Density-matrix bounds for quartet RhH⁺ as its bond stretches, (9e, 7o)

The bond length is set to r = 1.4, 1.59, 1.9, 2.3, 2.7, 3.2 and 4 Å. At each point H is the Coulomb Hamiltonian of 9 electrons in the 7 natural orbitals of a ⁴B₁ CASSCF/def2-SVP (core potential on Rh) solution, with 4 inner orbitals (2 a₁, 1 b₁, 1 b₂) kept full. This finite model is defined by its integrals in double precision, and its lower bounds say nothing about the continuum.

Orbitals at 1.59 Å (C2v labels; main atomic weights):
1 (a₁): σ; Rh 4d 54%, H 1s 41%
2 (a₂), 3 (a₁): Rh 4dδ
4 (b₂), 5 (b₁): Rh 4dπ
6 (a₁): σ*; Rh 4d 41%, H 1s 31%
7 (a₁): σ*; Rh 5s 55%, H 1s 26%, non-valence 14%

E(r) is H's lowest quartet eigenvalue, in millihartree (mEh) from −109.976 hartree. The correlation energy will mean its depth below Φ, the high-spin determinant of these orbitals with most weight in that state. How do the lower bounds hold up along this path, and what do they prove about its shape?

Energy bounds are rounded outwards (lower ones down, upper ones up). The gaps and percentages that follow come from the printed numbers, and are rounded up where marked ≤.

⟨H⟩ is linear in the one- and two-electron density matrices (the moments), so its minimum under conditions that every state obeys is a lower bound, here certified in interval arithmetic. The minimizing moments are called the optimum. With annihilators a, occupations n = a†a and their total N, ⟨B†B⟩ ≥ 0 for any linear combination B of monomials aa (D), a†a† (Q) or a†a (G). For aaa (T1) or a†aa (T2), the three-electron terms cancel in ⟨B†B + BB†⟩ ≥ 0. With S_z = S = 3/2, the sum rules are ⟨X(N↑ − 6)⟩ = ⟨X(N↓ − 3)⟩ = ⟨XS₊⟩ = 0 for X = 1 or a†a.

Full CI gives the trial state Ψ (⁴B₁), which is numerically exact, so the gaps below are the lower bounds' own slack.
r | natural occupations | weight of Φ | correlation energy | E ≤
1.4 Å | 1.96 1.50 1.50 1.50 1.50 1.01 0.03 | 0.49 | 35.5 | −19.500
1.59 Å | 1.95 1.50 1.50 1.50 1.50 1.01 0.04 | 0.49 | 37.6 | −37.232
1.9 Å | 1.92 1.50 1.50 1.50 1.50 1.02 0.07 | 0.47 | 42.2 | −27.715
2.3 Å | 1.97 1.89 1.89 1.11 1.11 1.00 0.03 | 0.87 | 11.3 | −11.285
2.7 Å | 1.99 1.99 1.99 1.00 1.00 1.00 0.01 | 0.99 | 3.28 | −8.643
3.2 Å | 2.00 2.00 2.00 1.00 1.00 1.00 0.01 | 0.99 | 3.15 | −7.538
4 Å | 2.00 2.00 2.00 1.00 1.00 1.00 0.01 | 0.99 | 3.16 | −6.772
At 1.4 Å, 1.59 Å and 1.9 Å, Φ is a poor reference. It may lie well above the Hartree–Fock determinant, which would make the relative gaps there look smaller.

Lower bounds, with each gap as a share of the correlation energy:
r | DQ | DQG | DQG+T1 | DQG+T1+T2
1.4 Å | −35.07 (44%) | −21.064 (4.4%) | −19.532 (0.090%) | −19.502 (≤ 0.0057%)
1.59 Å | −53.70 (44%) | −39.32 (5.6%) | −37.258 (0.069%) | −37.234 (≤ 0.0054%)
1.9 Å | −44.06 (39%) | −31.24 (8.4%) | −27.779 (0.15%) | −27.718 (0.0071%)
2.3 Å | −21.81 (93%) | −13.046 (16%) | −11.415 (1.2%) | −11.302 (0.15%)
2.7 Å | −16.40 (236%) | −9.245 (18%) | −8.826 (5.6%) | −8.666 (0.70%)
3.2 Å | −15.05 (238%) | −8.123 (19%) | −7.731 (6.1%) | −7.562 (0.76%)
4 Å | −14.27 (237%) | −7.363 (19%) | −6.968 (6.2%) | −6.796 (0.76%)
mean seconds | 0.1 | 0.2 | 0.4 | 2.6

Next is the DQG optimum, uncertified. An eigenvalue is the least value of a condition's mean square over B with coefficients of norm 1 (– if above −10⁻⁵). At 1.4 Å, 1.59 Å, 1.9 Å and 2.3 Å another quartet is so close that the optimum may resemble a mixture of states.
r | DQG gap | largest difference from Ψ's occupations | T1 eigenvalue | T2 eigenvalue | gap closed by T1
1.4 Å | 1.564 | 0.0055 | −0.015 | −0.023 | 98%
1.59 Å | 2.088 | 0.0091 | −0.022 | −0.035 | 99%
1.9 Å | 3.525 | 0.020 | −0.039 | −0.066 | 98%
2.3 Å | 1.761 | 0.054 | −0.031 | −0.046 | 93%
2.7 Å | 0.602 | 0.0063 | −0.0039 | −0.0055 | 70%
3.2 Å | 0.585 | 0.0064 | −0.0038 | −0.0051 | 67%
4 Å | 0.591 | 0.0065 | −0.0039 | −0.0051 | 67%

At 1.59 Å, Ψ has the leading weights |2212110⟩ 0.485, |2121210⟩ 0.485, |0212121⟩ 0.0069 (digits are occupations of that point's natural orbitals, in order). The DQG optimum violates T1, for example on orbitals 1 [σ], 2, 3 [Rh 4dδ] and 4, 5 [Rh 4dπ]. Take B₁ = a₅↓a₂↓a₁↓, B₂ = a₄↓a₃↓a₁↓ and B₃ = a₅↓a₃↓a₂↓ (braces are anticommutators).
rounded mean of | Ψ | DQG
{B₁†, B₁} = n₁↓n₂↓n₅↓ + (1−n₁↓)(1−n₂↓)(1−n₅↓) = 1 − n₁↓ − n₂↓ − n₅↓ + n₁↓n₂↓ + n₁↓n₅↓ + n₂↓n₅↓ | 0.000 | 0.247
{B₂†, B₂} = n₁↓n₃↓n₄↓ + (1−n₁↓)(1−n₃↓)(1−n₄↓) | 0.000 | 0.247
{B₃†, B₃} = n₂↓n₃↓n₅↓ + (1−n₂↓)(1−n₃↓)(1−n₅↓) | 0.000 | −0.001
{B₁†, B₂} = [n₁↓ + (1−n₁↓)]a†₂↓a†₅↓a₄↓a₃↓ = a†₂↓a†₅↓a₄↓a₃↓ | 0.000 | −0.203
{B₁†, B₃} = −[n₂↓n₅↓ − (1−n₂↓)(1−n₅↓)]a†₁↓a₃↓ = (1 − n₂↓ − n₅↓)a†₁↓a₃↓ | 0.000 | −0.019
{B₂†, B₃} = [n₃↓ + (1−n₃↓)]a†₁↓a†₄↓a₅↓a₂↓ = a†₁↓a†₄↓a₅↓a₂↓ | 0.000 | −0.019
The last column's −0.001 for B₃ is already impossible, and the cross terms make it worse. For B = B₁ + B₂ + 2B₃, ⟨B†B + BB†⟩ = 0.247 + 0.247 − 4×0.001 − 2×0.203 − 4×0.019 − 4×0.019 = −0.068, against 0.000 in Ψ. Alone, this 3×3 block gives E ≥ −39.037, closing 14% of the gap.

That optimum also violates T2, for example on orbitals 1 [σ], 2, 3 [Rh 4dδ] and 4, 5 [Rh 4dπ]. Take B₁ = a†₁↑a₅↓a₃↓, B₂ = a†₁↑a₄↓a₂↓ and B₃ = a†₁↑a₅↓a₁↓.
rounded mean of | Ψ | DQG
{B₁†, B₁} = (1−n₁↑)n₃↓n₅↓ + n₁↑(1−n₃↓)(1−n₅↓) = n₁↑ − n₁↑n₃↓ − n₁↑n₅↓ + n₃↓n₅↓ | 0.499 | 0.247
{B₂†, B₂} = (1−n₁↑)n₂↓n₄↓ + n₁↑(1−n₂↓)(1−n₄↓) | 0.499 | 0.247
{B₃†, B₃} = (1−n₁↑)n₁↓n₅↓ + n₁↑(1−n₁↓)(1−n₅↓) | 0.002 | 0.002
{B₁†, B₂} = [(1−n₁↑) + n₁↑]a†₃↓a†₅↓a₄↓a₂↓ = a†₃↓a†₅↓a₄↓a₂↓ | 0.499 | 0.203
{B₁†, B₃} = [(1−n₁↑)n₅↓ − n₁↑(1−n₅↓)]a†₃↓a₁↓ = −(n₁↑ − n₅↓)a†₃↓a₁↓ | 0.000 | 0.019
{B₂†, B₃} = [(1−n₁↑) + n₁↑]a†₂↓a†₄↓a₅↓a₁↓ = a†₂↓a†₄↓a₅↓a₁↓ | 0.000 | −0.019
For B = B₁ − B₂ − 2B₃, the last column gives ⟨B†B + BB†⟩ = 0.247 + 0.247 + 4×0.002 − 2×0.203 − 4×0.019 − 4×0.019 = −0.056, against 0.008 in Ψ. Alone, this 3×3 block gives E ≥ −39.181, closing 6.7% of the gap.

At 1.9 Å, where the DQG gap is largest in mEh, Ψ has the leading weights |2212110⟩ 0.474, |2121210⟩ 0.474, |0212121⟩ 0.011. The DQG optimum violates T1, for example on orbitals 1 [σ], 2, 3 [Rh 4dπ] and 4, 5 [Rh 4dδ]. Take B₁ = a₄↓a₂↓a₁↓, B₂ = a₅↓a₃↓a₁↓ and B₃ = a₅↓a₄↓a₃↓.
rounded mean of | Ψ | DQG
{B₁†, B₁} = n₁↓n₂↓n₄↓ + (1−n₁↓)(1−n₂↓)(1−n₄↓) = 1 − n₁↓ − n₂↓ − n₄↓ + n₁↓n₂↓ + n₁↓n₄↓ + n₂↓n₄↓ | 0.499 | 0.243
{B₂†, B₂} = n₁↓n₃↓n₅↓ + (1−n₁↓)(1−n₃↓)(1−n₅↓) | 0.499 | 0.243
{B₃†, B₃} = n₃↓n₄↓n₅↓ + (1−n₃↓)(1−n₄↓)(1−n₅↓) | 0.000 | −0.002
{B₁†, B₂} = [n₁↓ + (1−n₁↓)]a†₂↓a†₄↓a₅↓a₃↓ = a†₂↓a†₄↓a₅↓a₃↓ | −0.499 | −0.165
{B₁†, B₃} = −[n₄↓ + (1−n₄↓)]a†₁↓a†₂↓a₅↓a₃↓ = −a†₁↓a†₂↓a₅↓a₃↓ | 0.000 | −0.035
{B₂†, B₃} = −[n₃↓n₅↓ − (1−n₃↓)(1−n₅↓)]a†₁↓a₄↓ = (1 − n₃↓ − n₅↓)a†₁↓a₄↓ | 0.000 | −0.035
The last column's −0.002 for B₃ is already impossible, and the cross terms make it worse. For B = B₁ + B₂ + 2B₃, ⟨B†B + BB†⟩ = 0.243 + 0.243 − 4×0.002 − 2×0.165 − 4×0.035 − 4×0.035 = −0.132, against 0.000 in Ψ. Alone, this 3×3 block gives E ≥ −30.84, closing 11% of the gap.

That optimum also violates T2, for example on orbitals 1 [σ], 2, 3 [Rh 4dπ], 4, 5 [Rh 4dδ] and 7 [σ*]. Take B₁ = a†₃↓a₇↑a₅↓, B₂ = a†₂↓a₇↑a₄↓ and B₃ = a†₂↓a₇↑a₁↓.
rounded mean of | Ψ | DQG
{B₁†, B₁} = (1−n₃↓)n₅↓n₇↑ + n₃↓(1−n₅↓)(1−n₇↑) = n₃↓ − n₃↓n₅↓ − n₃↓n₇↑ + n₅↓n₇↑ | 0.000 | 0.262
{B₂†, B₂} = (1−n₂↓)n₄↓n₇↑ + n₂↓(1−n₄↓)(1−n₇↑) | 0.000 | 0.262
{B₃†, B₃} = n₁↓(1−n₂↓)n₇↑ + (1−n₁↓)n₂↓(1−n₇↑) | 0.001 | 0.004
{B₁†, B₂} = −[n₇↑ + (1−n₇↑)]a†₂↓a†₅↓a₄↓a₃↓ = −a†₂↓a†₅↓a₄↓a₃↓ | 0.000 | −0.165
{B₁†, B₃} = [n₇↑ + (1−n₇↑)]a†₂↓a†₅↓a₃↓a₁↓ = a†₂↓a†₅↓a₃↓a₁↓ | 0.000 | 0.035
{B₂†, B₃} = [(1−n₂↓)n₇↑ − n₂↓(1−n₇↑)]a†₄↓a₁↓ = −(n₂↓ − n₇↑)a†₄↓a₁↓ | 0.000 | 0.035
For B = B₁ + B₂ − 2B₃, the last column gives ⟨B†B + BB†⟩ = 0.262 + 0.262 + 4×0.004 − 2×0.165 − 4×0.035 − 4×0.035 = −0.070, against 0.004 in Ψ. Alone, this 3×3 block gives E ≥ −31.21, closing 0.9% of the gap.

At 4 Å, Ψ has the leading weights |2221110⟩ 0.993, |1121211⟩ 0.0018, |2202111⟩ 0.0012. The DQG optimum violates T1, for example on orbitals 1 [Rh 4dπ], 2 [Rh 4dδ], 3 [Rh 4d], 5 [Rh 4dπ] and 7 [Rh 5sσ]. Take B₁ = a₇↑a₅↓a₃↓ and B₂ = a₇↑a₂↓a₁↓.
rounded mean of | Ψ | DQG
{B₁†, B₁} = n₃↓n₅↓n₇↑ + (1−n₃↓)(1−n₅↓)(1−n₇↑) = 1 − n₃↓ − n₅↓ − n₇↑ + n₃↓n₅↓ + n₃↓n₇↑ + n₅↓n₇↑ | 0.0018 | 0.0020
{B₂†, B₂} = n₁↓n₂↓n₇↑ + (1−n₁↓)(1−n₂↓)(1−n₇↑) | 0.0022 | −0.0001
{B₁†, B₂} = [n₇↑ + (1−n₇↑)]a†₃↓a†₅↓a₂↓a₁↓ = a†₃↓a†₅↓a₂↓a₁↓ | 0.0001 | 0.0014
The last column's −0.0001 for B₂ is already impossible, and the cross term makes it worse. For B = B₁ − 2B₂, ⟨B†B + BB†⟩ = 0.0020 − 4×0.0001 − 4×0.0014 = −0.0040, against 0.0102 in Ψ. Alone, this 2×2 block, the better of two tried, gives E ≥ −7.360, closing 0.5% of the gap.

One point's lower bound and another's upper bound enclose E(4 Å) − E(1.59 Å), which the trial energies put at 30.46.
conditions | at least | at most | width over that
DQG | −7.363 − (−37.232) = 29.869 | −6.772 − (−39.32) = 32.548 | 8.8%
DQG+T1 | −6.968 − (−37.232) = 30.264 | −6.772 − (−37.258) = 30.486 | 0.73%
DQG+T1+T2 | −6.796 − (−37.232) = 30.436 | −6.772 − (−37.234) = 30.462 | 0.085%
DQG proves that 1.59 Å is the lowest of these points in this orbital space, whereas DQ cannot rule out 1.9 Å.